BN¹⁰⁺ at a bond length of 0.1: a two-sided bound from Temple's inequality, with a James–Coolidge function

Electrons 1 and 2 move around two fixed nuclei on the z axis: A, of charge 7, at z = −0.05, and B, of charge 5, at z = 0.05. Electron 1's distances from them are a₁ and b₁, electron 2's are a₂ and b₂, u is the distance between the electrons, and ∇ acts on the coordinates of both. E is the ground-state energy. In atomic units, without the constant Coulomb energy between A and B,
  H = −∇²/2 + V, with V = −7/a₁ − 7/a₂ − 5/b₁ − 5/b₂ + 1/u.
The task is to bound E from both sides, without a basis set. Proved bounds are rounded outwards at each step, starting from unrounded values, and the window comes from the printed bounds.

Use the prolate spheroidal coordinates λ₁ = (a₁ + b₁)/0.1 and μ₁ = (a₁ − b₁)/0.1, let p₁ = λ₁² − μ₁², and likewise for electron 2, so that V = 1/u − 240λ₁/p₁ − 240λ₂/p₂ + 40μ₁/p₁ + 40μ₂/p₂. The ground state is unique and positive, so it is a function of λ₁, μ₁, λ₂, μ₂ and u that is symmetric in 1 and 2. With Δ = ∇²,
  |∇λ₁|² = 400(λ₁² − 1)/p₁, |∇μ₁|² = 400(1 − μ₁²)/p₁, |∇u|² = 2, Δλ₁ = 800λ₁/p₁, Δμ₁ = −800μ₁/p₁, Δu = 4/u,
  ∇λ₁·∇u = (λ₁(p₁ − λ₂² − μ₂² + 400u²) + 2λ₂μ₁μ₂)/(2up₁),
  ∇μ₁·∇u = −(μ₁(−p₁ − λ₂² − μ₂² + 400u²) + 2λ₁λ₂μ₂)/(2up₁),
and likewise with 1 and 2 exchanged. The other products of gradients are 0.

Let E₁ be the next level among states of this form. On these states (H − E)(H − E₁) ≥ 0, as no level lies between. For a trial state with mean ⟨H⟩ < E₁ and variance σ² = ⟨H²⟩ − ⟨H⟩², that gives
  ⟨H⟩ − σ²/(E₁ − ⟨H⟩) ≤ E ≤ ⟨H⟩ (Temple's inequality).
E₁ may be replaced by a proved lower bound that is still above ⟨H⟩, but not by a variational estimate, which is too high. So first bound E₁ from below.

Leaving out the repulsion can only lower each level, and leaves sums of two orbital energies. The two orbitals have opposite angular momenta about the axis, and a larger angular momentum costs more. The lowest such state of this form is 1σ², and every other is at least as high as 1σ2σ or 1π².

To bound the orbital energies from below, let T = (k² − ∇²)/2 for one electron, and let −U be its attraction to the nuclei. By the Birman–Schwinger principle, it has as many levels below −k²/2 as kT⁻¹U has eigenvalues above k. For one nucleus of charge Z, that operator's eigenvalues are Z/n, and its eigenfunctions are the Sturmians of shell n, which are hydrogen-like orbitals that all have the exponent k. Keep the shells n ≤ N on each nucleus, and raise its other eigenvalues to Z/(N + 1). The result is the constant 12/(N + 1) plus an operator of finite rank, whose eigenvalues come from the Sturmians' overlaps, such as (1 + kR) exp(−kR) for two 1s Sturmians a distance R apart. Solving for k, separately for each parity in x and y, gives these lower bounds:
  orbital | N = 1 | N = 2 | N = 3
  1σ | −61.83 | −60.95 | −60.73
  2σ | −20.44 | −19.03 | −18.92
  1π | −18.01 | −17.69 | −17.65
Those for N = 3 were verified in interval arithmetic. They give −79.65 for 1σ2σ and −35.30 for 1π², which proves E₁ ≥ −79.65.

Now take ψ = P exp(−S), with P a polynomial and S = α(λ₁ + λ₂) + β(μ₁ + μ₂). Then
  Hψ = (WP + ∇S·∇P − ΔP/2) exp(−S), with W = V + ΔS/2 − |∇S|²/2.
If every term of P has a factor 1 + u/2 or u², the pole 1/u cancels. The variance is the mean square of Hψ/ψ − ⟨H⟩, the deviation of the local energy. The tables of regions show where that is large, but do not steer the search. Each round screens the unused terms in a fixed list of 46, with rough integrals and exponents. It shortlists the three that look best and, at random, up to three that look poorer, optimizes these more accurately, and keeps whichever gives the least σ². From round 4 on, it also keeps the runner-up, not counting near-ties, if that cuts σ² by a further 12% or so. For each state that is kept, P is optimized again after S is rounded. These rounds are only computed, and the last state is then treated rigorously.

Start with S = 0.53(λ₁ + λ₂) + 0.11(μ₁ + μ₂) and P = 1 + u/2.
Then ⟨H⟩ ≈ −114.74 and σ² ≈ 99. Temple's correction is about 99/35 ≈ 2.8.

Round 1. Of five regions, which may overlap, these have the largest shares of the variance:
  region | probability | share of σ² | mean deviation there
  u < 0.1 | 10% | 25% | within ±0.5
  an electron within 0.05 of a nucleus | 19% | 74% | −2
  μ₁μ₂ > 0.4 | 10% | 22% | −9
With the parameters that minimize σ² for each shortlisted term:
  term | its coefficient | ⟨H⟩ | σ²
  u²(λ₁²μ₁ + λ₂²μ₂) | no gain (meaning under about 1%)
  (1 + u/2)(λ₁² + λ₂²) | no gain
  (1 + u/2)(μ₁² + μ₂²) | 0.047 | −114.82 | 9.05
  (1 + u/2)(λ₁μ₂² + λ₂μ₁²) | 0.011 | −114.81 | 29.9
  (1 + u/2)(λ₁μ₁² + λ₂μ₂²) | 0.035 | −114.75 | 29.1
Keep (1 + u/2)(μ₁² + μ₂²). Rounded, S = 0.519(λ₁ + λ₂) + 0.103(μ₁ + μ₂) and P = (1 + u/2)(1 + 0.047(μ₁² + μ₂²)).
Then ⟨H⟩ ≈ −114.83 and σ² ≈ 9.1. Temple's correction is about 9.1/35 ≈ 0.26.

Round 2. Of five regions, which may overlap, these have the largest shares of the variance:
  region | probability | share of σ² | mean deviation there
  u < 0.1 | 10% | 27% | −3.3
  an electron within 0.05 of a nucleus | 19% | 34% | 0.4
  μ₁μ₂ > 0.4 | 11% | 18% | −2.2
With the parameters that minimize σ² for each shortlisted term:
  term | its coefficient | ⟨H⟩ | σ²
  u³ | −0.96 | −114.86 | 5.98
  u²(μ₁ + μ₂) | no gain
  u² | −0.70 | −114.87 | 3.36
  u²(λ₁ + λ₂) | −0.051 | −114.86 | 5.73
Keep u². Rounded, S = 0.512(λ₁ + λ₂) + 0.103(μ₁ + μ₂) and P = (1 + u/2)(1 + 0.05(μ₁² + μ₂²)) − 0.7u².
Then ⟨H⟩ ≈ −114.87 and σ² ≈ 3.5. Temple's correction is about 3.5/35 ≈ 0.10.

Round 3. Of five regions, which may overlap, these have the largest shares of the variance:
  region | probability | share of σ² | mean deviation there
  u < 0.1 | 10% | 23% | −1.4
  an electron within 0.05 of a nucleus | 19% | 44% | 0.2
  μ₁μ₂ > 0.4 | 11% | 20% | 0.3
With the parameters that minimize σ² for each shortlisted term:
  term | its coefficient | ⟨H⟩ | σ²
  u⁴ | 0.51 | −114.87 | 3.13
  (1 + u/2)(λ₁² + λ₂²) | −0.0012 | −114.88 | 2.75
  u³ | 0.55 | −114.87 | 3.06
  (1 + u/2)(λ₁μ₁μ₂ + λ₂μ₁μ₂) | no gain
  u²(μ₁³ + μ₂³) | 0.019 | −114.87 | 3.31
Keep (1 + u/2)(λ₁² + λ₂²). Rounded, S = 0.509(λ₁ + λ₂) + 0.103(μ₁ + μ₂) and P = (1 + u/2)(1 + 0.048(μ₁² + μ₂²) − 0.001(λ₁² + λ₂²)) − 0.6u².
Then ⟨H⟩ ≈ −114.88 and σ² ≈ 2.8. Temple's correction is about 2.8/35 ≈ 0.080.

Round 4. Of five regions, which may overlap, these have the largest shares of the variance:
  region | probability | share of σ² | mean deviation there
  u < 0.1 | 10% | 24% | −1.4
  an electron within 0.05 of a nucleus | 19% | 45% | −0.1
  μ₁μ₂ > 0.4 | 11% | 20% | −0.2
With the parameters that minimize σ² for each shortlisted term:
  term | its coefficient | ⟨H⟩ | σ²
  (1 + u/2)(λ₁²μ₁ + λ₂²μ₂) | no gain
  u²(λ₁² + λ₂²) | 0.0042 | −114.88 | 2.06
  u²(λ₁μ₁² + λ₂μ₂²) | no gain
  μ₁μ₂(1 + u/2) | no gain
  (1 + u/2)(λ₁³ + λ₂³) | 0.00026 | −114.88 | 1.93
  u³ | 0.86 | −114.88 | 2.06
Keep (1 + u/2)(λ₁³ + λ₂³). Rounded, S = 0.502(λ₁ + λ₂) + 0.102(μ₁ + μ₂) and P = (1 + u/2)(1 + 0.047(μ₁² + μ₂²) − 0.004(λ₁² + λ₂²) + 0.0003(λ₁³ + λ₂³)) − 0.5u².
Then ⟨H⟩ ≈ −114.88 and σ² ≈ 2.0. Temple's correction is about 2.0/35 ≈ 0.057.

Round 5. Of five regions, which may overlap, these have the largest shares of the variance:
  region | probability | share of σ² | mean deviation there
  u < 0.1 | 10% | 28% | −1.4
  an electron within 0.05 of a nucleus | 19% | 50% | within ±0.05
  μ₁μ₂ > 0.4 | 11% | 23% | −0.3
With the parameters that minimize σ² for each shortlisted term:
  term | its coefficient | ⟨H⟩ | σ²
  u³(λ₁ + λ₂) | 0.027 | −114.88 | 1.66
  u³ | 0.66 | −114.88 | 1.49
  u²(λ₁ + λ₂) | 0.033 | −114.88 | 1.53
  u³(μ₁² + μ₂²) | −0.076 | −114.88 | 1.83
Keep u³. Rounded, S = 0.501(λ₁ + λ₂) + 0.102(μ₁ + μ₂) and P = (1 + u/2)(1 + 0.047(μ₁² + μ₂²) − 0.0038(λ₁² + λ₂²) + 0.00023(λ₁³ + λ₂³)) − 0.8u² + 0.7u³.
Then ⟨H⟩ ≈ −114.88 and σ² ≈ 1.5. Temple's correction is about 1.5/35 ≈ 0.043.

Round 6. With the parameters that minimize σ² for each shortlisted term:
  term | its coefficient | ⟨H⟩ | σ²
  (1 + u/2)(λ₁λ₂μ₁ + λ₁λ₂μ₂) | no gain
  (1 + u/2)(λ₁μ₂² + λ₂μ₁²) | −0.0014 | −114.884 | 1.18
  u²(μ₁² + μ₂²) | −0.065 | −114.884 | 1.17
  (1 + u/2)(λ₁ + λ₂) | 0.059 | −114.885 | 0.933
  u²(λ₁μ₁ + λ₂μ₂) | no gain
  u²(λ₁μ₂² + λ₂μ₁²) | −0.0068 | −114.884 | 1.24
Keep (1 + u/2)(λ₁ + λ₂). Rounded, S = 0.546(λ₁ + λ₂) + 0.102(μ₁ + μ₂) and P = (1 + u/2)(1 + 0.06(μ₁² + μ₂²) − 0.0058(λ₁² + λ₂²) + 0.00036(λ₁³ + λ₂³) + 0.06(λ₁ + λ₂)) − 1.1u² + 0.7u³.
Then ⟨H⟩ ≈ −114.885 and σ² ≈ 0.95. Temple's correction is about 0.95/35 ≈ 0.027.

Round 7. Of five regions, which may overlap, these have the largest shares of the variance:
  region | probability | share of σ² | mean deviation there
  u < 0.1 | 10% | 21% | −0.4
  an electron within 0.05 of a nucleus | 19% | 50% | −0.3
  μ₁μ₂ > 0.4 | 11% | 19% | −0.1
With the parameters that minimize σ² for each shortlisted term:
  term | its coefficient | ⟨H⟩ | σ²
  u²(μ₁ + μ₂) | no gain
  u²(μ₁² + μ₂²) | 0.035 | −114.885 | 0.899
  u²(λ₁² + λ₂²) | −0.0071 | −114.886 | 0.777
  u³(λ₁ + λ₂) | −0.068 | −114.886 | 0.828
  u⁴ | −1.7 | −114.886 | 0.823
  u²(λ₁ + λ₂) | −0.015 | −114.885 | 0.922
Keep u²(λ₁² + λ₂²). Rounded, S = 0.544(λ₁ + λ₂) + 0.103(μ₁ + μ₂) and P = (1 + u/2)(1 + 0.059(μ₁² + μ₂²) − 0.0067(λ₁² + λ₂²) + 0.0005(λ₁³ + λ₂³) + 0.058(λ₁ + λ₂)) − 1.2u² + 1.7u³ − 0.007u²(λ₁² + λ₂²).
Then ⟨H⟩ ≈ −114.886 and σ² ≈ 0.80. Temple's correction is about 0.80/35 ≈ 0.023.

Round 8. With the parameters that minimize σ² for each shortlisted term:
  term | its coefficient | ⟨H⟩ | σ²
  μ₁μ₂u² | −0.030 | −114.886 | 0.768
  (1 + u/2)(μ₁³ + μ₂³) | 0.0019 | −114.886 | 0.676
  u²(λ₁ + λ₂) | 0.039 | −114.886 | 0.737
  λ₁λ₂u² | 0.0026 | −114.886 | 0.764
  (1 + u/2)(λ₁μ₂² + λ₂μ₁²) | 0.00098 | −114.886 | 0.711
  (1 + u/2)(λ₁μ₁ + λ₂μ₂) | no gain
Keep (1 + u/2)(μ₁³ + μ₂³). Rounded, S = 0.544(λ₁ + λ₂) + 0.104(μ₁ + μ₂) and P = (1 + u/2)(1 + 0.059(μ₁² + μ₂²) − 0.0067(λ₁² + λ₂²) + 0.0005(λ₁³ + λ₂³) + 0.058(λ₁ + λ₂) + 0.002(μ₁³ + μ₂³)) − 1.2u² + 1.7u³ − 0.007u²(λ₁² + λ₂²).
Then ⟨H⟩ ≈ −114.886 and σ² ≈ 0.69. Temple's correction is about 0.69/35 ≈ 0.020.

Round 9. Of five regions, which may overlap, these have the largest shares of the variance:
  region | probability | share of σ² | mean deviation there
  u < 0.1 | 10% | 20% | within ±0.05
  an electron within 0.05 of a nucleus | 19% | 49% | −0.2
  μ₁μ₂ > 0.4 | 11% | 24% | −0.1
With the parameters that minimize σ² for each shortlisted term:
  term | its coefficient | ⟨H⟩ | σ²
  (1 + u/2)(λ₁μ₁² + λ₂μ₂²) | 0.0015 | −114.886 | 0.653
  u²(λ₁²μ₂ + λ₂²μ₁) | no gain
  u²(λ₁ + λ₂) | 0.039 | −114.886 | 0.637
  (1 + u/2)(λ₁μ₂² + λ₂μ₁²) | 0.0010 | −114.886 | 0.612
The table's best two together give σ² ≈ 0.484.
Keep (1 + u/2)(λ₁μ₂² + λ₂μ₁²) and u²(λ₁ + λ₂). Rounded, S = 0.56(λ₁ + λ₂) + 0.104(μ₁ + μ₂) and P = (1 + u/2)(1 + 0.059(μ₁² + μ₂²) − 0.0075(λ₁² + λ₂²) + 0.00065(λ₁³ + λ₂³) + 0.083(λ₁ + λ₂) + 0.002(μ₁³ + μ₂³) + 0.0017(λ₁μ₂² + λ₂μ₁²)) − 1.6u² + 1.4u³ − 0.015u²(λ₁² + λ₂²) + 0.09u²(λ₁ + λ₂).
Then ⟨H⟩ ≈ −114.887 and σ² ≈ 0.49. Temple's correction is about 0.49/35 ≈ 0.014.

Round 10. With the parameters that minimize σ² for each shortlisted term:
  term | its coefficient | ⟨H⟩ | σ²
  (1 + u/2)(λ₁μ₁² + λ₂μ₂²) | 0.0024 | −114.887 | 0.435
  u²(λ₁μ₁ + λ₂μ₂) | no gain
Two more, within 2% of the best, are left out of the table.
Keep (1 + u/2)(λ₁μ₁² + λ₂μ₂²). Rounded, S = 0.562(λ₁ + λ₂) + 0.104(μ₁ + μ₂) and P = (1 + u/2)(1 + 0.056(μ₁² + μ₂²) − 0.0074(λ₁² + λ₂²) + 0.00065(λ₁³ + λ₂³) + 0.085(λ₁ + λ₂) + 0.002(μ₁³ + μ₂³) + 0.002(λ₁μ₂² + λ₂μ₁²) + 0.002(λ₁μ₁² + λ₂μ₂²)) − 1.7u² + 1.4u³ − 0.015u²(λ₁² + λ₂²) + 0.1u²(λ₁ + λ₂).
Then ⟨H⟩ ≈ −114.887 and σ² ≈ 0.45. Temple's correction is about 0.45/35 ≈ 0.013.
One more round still finds a gain, but only 10 rounds were planned, so stop here.

For the last state kept, Neumann's expansion of 1/u reduces the integrals to one dimension, where they were enclosed in interval arithmetic. One term of (Hψ)² has a factor 1/u², which that expansion can't treat. It is the square of a vector's component along the line between the electrons, and where they are close it was bounded by the whole vector's square, which adds a little to the variance. The result is ⟨H⟩ ≈ −114.88705 and σ² ≤ 0.455. Temple's correction is at most 0.455/35.2 ≤ 0.0130, which proves −114.9001 ≤ E ≤ −114.8870, a window of 0.013.